Two electrons and a fixed charge of −2 in a trap: a lower bound from the local energy, built term by term

Electrons 1 and 2 move around a fixed centre of charge −2. Their distances from it are a and b, and from each other u, and ∇ acts on the coordinates of both. A harmonic trap of frequency 3 pulls both towards the centre. E is the ground-state energy. In atomic units
  H = −∇²/2 + V, with V = 2/a + 2/b + 1/u + 9a²/2 + 9b²/2.
A large variational calculation gives E ≈ 16.88814 (computed). The task is to prove a lower bound without a basis set.

Use Hylleraas's coordinates s = a + b, t = a − b and u. Let p = ab, and let c = (a² + b² − u²)/(2ab) be the cosine of the angle at the centre. So V = 1/u + 2s/p + 9s²/4 + 9t²/4, and the configurations are |t| ≤ u ≤ s. The lowest state is unique and has no nodes, so it is a function of s, t and u that is even in t. With Δ = ∇²,
  |∇s|² = 2, |∇t|² = 2, |∇u|² = 2, ∇s·∇t = 0, ∇s·∇u = s(1 − c)/u, ∇t·∇u = t(1 + c)/u, Δs = 2s/p, Δt = −2t/p, Δu = 4/u.

The local energy of φ = exp(−S) is
  W = Hφ/φ = V + ΔS/2 − |∇S|²/2.
For any state ψ of this form, integration by parts gives ⟨ψ|H − W|ψ⟩ = ∫|∇ψ − ψ∇φ/φ|²/2 ≥ 0, so E ≥ inf W (Barta's inequality). Here S must be finite inside the region. It may have cusps, but no kink across a surface, which would add a delta function to W. W is concave in the coefficients of S, so optimizing them is a convex problem with one constraint for each configuration, and only a few constraints are active. Adding a multiple of f to S changes W at the rate Δf/2 − ∇S·∇f. It can raise the best bound by at most its coefficient times the sum of these rates, weighted by the active constraints' Lagrange multipliers. Limits are for ε → 0⁺. Where W diverges, the constraint is that its leading coefficient is not negative, and the rates are those of that coefficient. The rates use the printed coefficients. Multipliers and optimized values are only computed. The multipliers add up to 1, apart from those where W diverges, and negligible ones are left out. “Proved” means that W ≥ the bound, with its denominators cleared, was verified rigorously for all configurations by Bernstein subdivision. Proved bounds are rounded down, and the gaps and their percentages come from the bounds and E as printed.

Start with S = αs + βu + γ(a² + b²), for which
  W = (2β + 1)/u + 6γ − β² + (α + 2)s/p + 9s²/4 + 9t²/4 − (α + γa + γb)² − (γa − γb)² − βs(1 − c)(α + γa + γb)/u − βt(1 + c)(γa − γb)/u.
With γ = 1.5, β = −0.2 and α = −0.7, E ≥ 16.08 is proved, which leaves a gap of 0.81 to the computed E.
At the optimum, the active constraints are:
  (1) s = 1.49, t = 0, u = 1.11 (96° apart as seen from the centre): multiplier 1
  (2) s = 1/ε, t = 0, u = 1/ε (both far away, in line on opposite sides of the centre): ε²W → 9/4 − γ², multiplier 0.67
Constraint (1) lies on t = 0, where
  W = −β²(s² − u²)/s² + 4(α + 2)/s + (2β + 1)/u + 6γ + 9s²/4 − (α + βu/s + γs)².

Each new term comes from a scan of simple ones, with constants sized from the variational wave function. Every candidate in turn is added, with all the coefficients roughly optimized, and one is picked by how much of the gap it closes, with a penalty for a long Δf. The other candidates shown are sampled afterwards, favouring those that gain, but leaving out any that beat it or nearly tie. Pairs of the candidates shown are tried too, though some may be skipped. A pair is kept only if it looks clearly better than those tried that include the term picked and have no tiny coefficient. The search also tries dropping a term that it added earlier, or changing any constant in it. These tries are reported only when they are adopted.

Round 1. About 90 candidates are tried for a term δf, including these:
  f = ln(5 + u²), Δf = 12/(5 + u²) − 8u²/(5 + u²)².
  f = ln(10 + s² + t²), Δf = 16(15 + s² + t²)/(10 + s² + t²)².
  f = u²/(10 + s²), Δf = 12/(10 + s²) − 8s²(1 − c)/(10 + s²)² − 4u²/(10 + s²)² − 4s²u²/(p(10 + s²)²) + 16s²u²/(10 + s²)³.
  f = a²/(1 + a) + b²/(1 + b), Δf = 6/(1 + a) − 6a/(1 + a)² + 2a²/(1 + a)³ + 6/(1 + b) − 6b/(1 + b)² + 2b²/(1 + b)³.
  f = ln(0.5 + u²), Δf = 12/(0.5 + u²) − 8u²/(0.5 + u²)².
The rates are left out, because not all their weighted sums are reliable.
With all the coefficients optimized again:
  f | best δ | bound
  ln(5 + u²) | 0.53 | 16.19
  ln(10 + s² + t²) | 2.1 | 16.61
  u²/(10 + s²) | 0.63 | 16.14
  a²/(1 + a) + b²/(1 + b) | 1.7 | 16.70
  ln(0.5 + u²) | −0.21 | 16.16
Keep a²/(1 + a) + b²/(1 + b), so that S = αs + βu + γ(a² + b²) + δ(a²/(1 + a) + b²/(1 + b)).
With δ = 1.7, γ = 1.5, β = −0.2 and α = −1.96, E ≥ 16.699 is proved, which leaves a gap of 0.19.
At the optimum, the active constraints are:
  (1) s = 2.19, t = 0, u = 1.13 (62° apart as seen from the centre): multiplier 0.44
  (2) s = 1.21, t = 0.02, u = 1.21 (in line on opposite sides of the centre): multiplier 0.43
  (3) s = 1.1, t = 0.6, u = 1.1 (in line on opposite sides of the centre): multiplier 0.13
  (4) s = 1/ε, t = 0, u = 1/ε (both far away, in line on opposite sides of the centre): ε²W → 9/4 − γ², multiplier 0.047

Round 2. About 90 candidates are tried for a term ηf, including these:
  f = ln(1 + u), Δf = 4/(u(1 + u)) − 2/(1 + u)².
  f = t²u/(0.5 + s)², Δf = 4t²(2 + c)/(u(0.5 + s)²) + 4u/(0.5 + s)² − 4t²u/(p(0.5 + s)²) + 4st²(c − 1)/(u(0.5 + s)³) − 4st²u/(p(0.5 + s)³) + 12t²u/(0.5 + s)⁴.
  f = t²/(1 + u)², Δf = 4/(1 + u)² − 4t²/(p(1 + u)²) − 8t²(2 + c)/(u(1 + u)³) + 12t²/(1 + u)⁴.
  f = t²/(0.5 + u)², Δf = 4/(0.5 + u)² − 4t²/(p(0.5 + u)²) − 8t²(2 + c)/(u(0.5 + u)³) + 12t²/(0.5 + u)⁴.
  f = t²/(0.5 + t²), Δf = 4/(0.5 + t²) − 4t²/(p(0.5 + t²)) − 20t²/(0.5 + t²)² + 4t⁴/(p(0.5 + t²)²) + 16t⁴/(0.5 + t²)³.
  f = t⁴/s², Δf = 24t²/s² + 12t⁴/s⁴ − 12t⁴/(s²p).
With all the coefficients optimized again:
  f | rates at (1), (2), (3), (4) | weighted sum | best η | bound
  ln(1 + u) | −0.48, −0.086, 0.26, 0 | −0.21 | −0.49 | 16.794
  t²u/(0.5 + s)² | 0.31, 0.83, −2.5, 0 | 0.17 | no gain (meaning under about 1% of what is left to gain)
  t²/(1 + u)² | 0.44, 0.41, −0.93, 0 | 0.25 | 0.15 | 16.725
  t²/(0.5 + u)² | 0.75, 0.68, −1.5, 0 | 0.43 | 0.070 | 16.725
  t²/(0.5 + t²) | 4, 4.0, −5.1, 0 | 2.8 | 0.0046 | 16.707
  t⁴/s² | 0, 0.0033, −0.48, 0 | −0.061 | no gain
Keep ln(1 + u), so that S = αs + βu + γ(a² + b²) + δ(a²/(1 + a) + b²/(1 + b)) + η ln(1 + u).
With η = −0.49, δ = 1.63, γ = 1.5, β = −0.01 and α = −1.898, E ≥ 16.791 is proved, which leaves a gap of 0.097.
At the optimum, the active constraints are:
  (1) s = 1.61, t = 0, u = 1.61 (in line on opposite sides of the centre): multiplier 0.5
  (2) s = 2.08, t = 0, u = 1.01 (58° apart as seen from the centre): multiplier 0.35
  (3) s = 0.62, t = 0, u = 0.62 (in line on opposite sides of the centre): multiplier 0.15
  (4) s = 1/ε, t = 0, u = 1/ε (both far away, in line on opposite sides of the centre): ε²W → 9/4 − γ², multiplier 0.13
  (5) s = 1 + ε, t = 0, u = ε (electrons 1 and 2 together): εW → 2β + 2η + 1, multiplier 0.045
Constraint (1) lies on s = u, t = 0, where
  W = (4α + 2β + 9)/u + 6γ + 9u²/4 + 2η/(u(1 + u)) − η/(1 + u)² + 6δ/(1 + 0.5u) − 3δu/(1 + 0.5u)² + δu²/(2(1 + 0.5u)³) − (α + β + γu + η/(1 + u) + δu/(1 + 0.5u) − 0.25δu²/(1 + 0.5u)²)².

Round 3. About 80 candidates are tried for a term ζf, including these:
  f = ln(2 + u²), Δf = 12/(2 + u²) − 8u²/(2 + u²)².
  f = t²/(1 + u)².
  f = t²u/s, Δf = 6t²(1 + c)/(su) + 4u/s + 4t²u/s³ − 6t²u/(sp).
  f = t²/(0.5 + s), Δf = 4/(0.5 + s) − 4t²/(p(0.5 + s)) − 2st²/(p(0.5 + s)²) + 4t²/(0.5 + s)³.
  f = st²/(10 + s² + t²), Δf = 4s/(10 + s² + t²) − 2st²/(p(10 + s² + t²)) − 32st²/(10 + s² + t²)² − 4s³t²/(p(10 + s² + t²)²) + 4st⁴/(p(10 + s² + t²)²) + 16s³t²/(10 + s² + t²)³ + 16st⁴/(10 + s² + t²)³.
  f = t⁴/s².
With all the coefficients optimized again:
  f | rates at (1), (2), (3), (4), (5) | weighted sum | best ζ | bound
  ln(2 + u²) | −1.22, 0.281, 2.87, 0, 0 | −0.081 | no gain
  t²/(1 + u)² | 0.29, 0.50, 0.76, 0, 0 | 0.43 | 0.098 | 16.825
  t²u/s | 2, 0.97, 2, 0, 0 | 1.6 | no gain
  t²/(0.5 + s) | 0.95, 0.78, 1.8, 0, 0 | 1.0 | 0.024 | 16.815
  st²/(10 + s² + t²) | 0.26, 0.29, 0.12, 0, 0 | 0.25 | 0.12 | 16.819
  t⁴/s² | 0, 0, 0, 0, 0 | 0 | no gain
Keep t²/(1 + u)², so that S = αs + βu + γ(a² + b²) + δ(a²/(1 + a) + b²/(1 + b)) + η ln(1 + u) + ζt²/(1 + u)².
With ζ = 0.1, η = −0.48, δ = 1.61, γ = 1.5, β = −0.02 and α = −1.88, E ≥ 16.823 is proved, which leaves a gap of 0.065.
At the optimum, the active constraints are:
  (1) s = 1.54, t = 0, u = 1.54 (in line on opposite sides of the centre): multiplier 0.38
  (2) s = 1.18, t = 0.58, u = 1.18 (in line on opposite sides of the centre): multiplier 0.28
  (3) s = 1.94, t = 0, u = 1.2 (76° apart as seen from the centre): multiplier 0.27
  (4) s = 2.59, t = 0.39, u = 0.39 (in line on the same side of the centre): multiplier 0.07
  (5) s = 1/ε, t = 0, u = 1/ε (both far away, in line on opposite sides of the centre): ε²W → 9/4 − γ², multiplier 0.097
  (6) s = 1 + ε, t = 0, u = ε (electrons 1 and 2 together): εW → 2β + 2η + 1, multiplier 0.084

Round 4. About 80 candidates are tried for a term κf, including these:
  f = u/(5 + s), Δf = 4/(u(5 + s)) − 2s(1 − c)/(u(5 + s)²) − 2su/(p(5 + s)²) + 4u/(5 + s)³.
  f = u²/(0.5 + s)², Δf = 12/(0.5 + s)² − 8s(1 − c)/(0.5 + s)³ − 4su²/(p(0.5 + s)³) + 12u²/(0.5 + s)⁴.
  f = t²u/s², Δf = 4t²(1 + 2c)/(s²u) + 4u/s² + 12t²u/s⁴ − 8t²u/(s²p).
  f = u²/(s + u), Δf = 4(3s³ − st² − 2su² − 2t²u)/((s + u)²(s² − t²)).
  f = u²/s, Δf = 4(2 + c)/s + 4u²/s³ − 2u²/(sp).
With all the coefficients optimized again:
  f | rates at (1), (2), (3), (4), (5), (6) | weighted sum | best κ | bound
  u/(5 + s) | −0.24, −0.050, −0.054, 0.63, 0, 0.33 | −0.048 | −1.7 | 16.844
  u²/(0.5 + s)² | −1.1, −1.7, 0.34, 0.64, 0, 0 | −0.76 | −0.076 | 16.855
  t²u/s² | 1.3, −3.8, 0.64, 0.46, 0, 0 | −0.37 | −0.0036 | 16.825
  u²/(s + u) | −0.99, −0.40, 0.079, 1.7, 0, 0 | −0.35 | −0.18 | 16.857
  u²/s | −2.6, −2.2, 0.68, 2.3, 0, 0 | −1.3 | −0.050 | 16.849
Keep u²/(s + u), so that S = αs + βu + γ(a² + b²) + δ(a²/(1 + a) + b²/(1 + b)) + η ln(1 + u) + ζt²/(1 + u)² + κu²/(s + u).
With κ = −0.18, ζ = 0.17, η = −0.637, δ = 1.55, γ = 1.5, β = 0.163 and α = −1.8745, E ≥ 16.855 is proved, which leaves a gap of 0.033.
At the optimum, the active constraints are:
  (1) s = 1.73, t = 0.01, u = 1.33 (100° apart as seen from the centre): multiplier 0.543
  (2) s = 1.6, t = 0.4, u = 1.1 (83° apart as seen from the centre): multiplier 0.25
  (3) s = 1.24, t = 0.7, u = 1.24 (in line on opposite sides of the centre): multiplier 0.15
  (4) s = 1.88, t = 0.64, u = 0.64 (in line on the same side of the centre): multiplier 0.05
  (5) s = 0.17, t = 0, u = 0.04 (27° apart as seen from the centre): multiplier 0.007
  (6) s = 1/ε, t = 0, u = 1/ε (both far away, in line on opposite sides of the centre): ε²W → 9/4 − γ², multiplier 0.19

Round 5. About 80 candidates are tried for a term νf, including these:
  f = t²u/s.
  f = u²/(2 + s)³, Δf = 12/(2 + s)³ − 12s(1 − c)/(2 + s)⁴ − 6su²/(p(2 + s)⁴) + 24u²/(2 + s)⁵.
  f = ln(0.3 + a²) + ln(0.3 + b²), Δf = 6/(0.3 + a²) − 4a²/(0.3 + a²)² + 6/(0.3 + b²) − 4b²/(0.3 + b²)².
  f = ln(1 + s² + t²), Δf = 8(3 + 2s² + 2t²)/(1 + s² + t²)².
With all the coefficients optimized again:
  f | rates at (1), (2), (3), (4), (5), (6) | weighted sum | best ν | bound
  t²u/s | 1.54, 0.479, −6.83, 1.46, 0.471, 0 | 0.0078 | no gain
  u²/(2 + s)³ | −0.012, 0.021, −0.14, 0.080, 0.59, 0 | −0.014 | −0.46 | 16.861
  ln(0.3 + a²) + ln(0.3 + b²) | −2.5, −0.63, 6.1, −2.6, 21, 0 | −0.58 | −0.021 | 16.863
  ln(1 + s² + t²) | −0.66, −0.34, 0.77, −1.8, 13, 0 | −0.33 | −0.016 | 16.860
Keep ln(0.3 + a²) + ln(0.3 + b²), so that S = αs + βu + γ(a² + b²) + δ(a²/(1 + a) + b²/(1 + b)) + η ln(1 + u) + ζt²/(1 + u)² + κu²/(s + u) + ν(ln(0.3 + a²) + ln(0.3 + b²)).
With ν = −0.02, κ = −0.16, ζ = 0.146, η = −0.63, δ = 1.56, γ = 1.5, β = 0.143 and α = −1.8396, E ≥ 16.862 is proved, which leaves a gap of 0.026.

In all, S = −1.8396s + 0.143u + 1.5(a² + b²) + 1.56(a²/(1 + a) + b²/(1 + b)) − 0.63 ln(1 + u) + 0.146t²/(1 + u)² − 0.16u²/(s + u) − 0.02(ln(0.3 + a²) + ln(0.3 + b²))
gives E ≥ 16.862. The gap is 3.2% of the first one. Optimized, all the terms give 16.863, and leaving out one that was added earlier would give:
  without a²/(1 + a) + b²/(1 + b): 16.53
  without ln(1 + u): 16.728
  without t²/(1 + u)²: 16.803
  without u²/(s + u): 16.825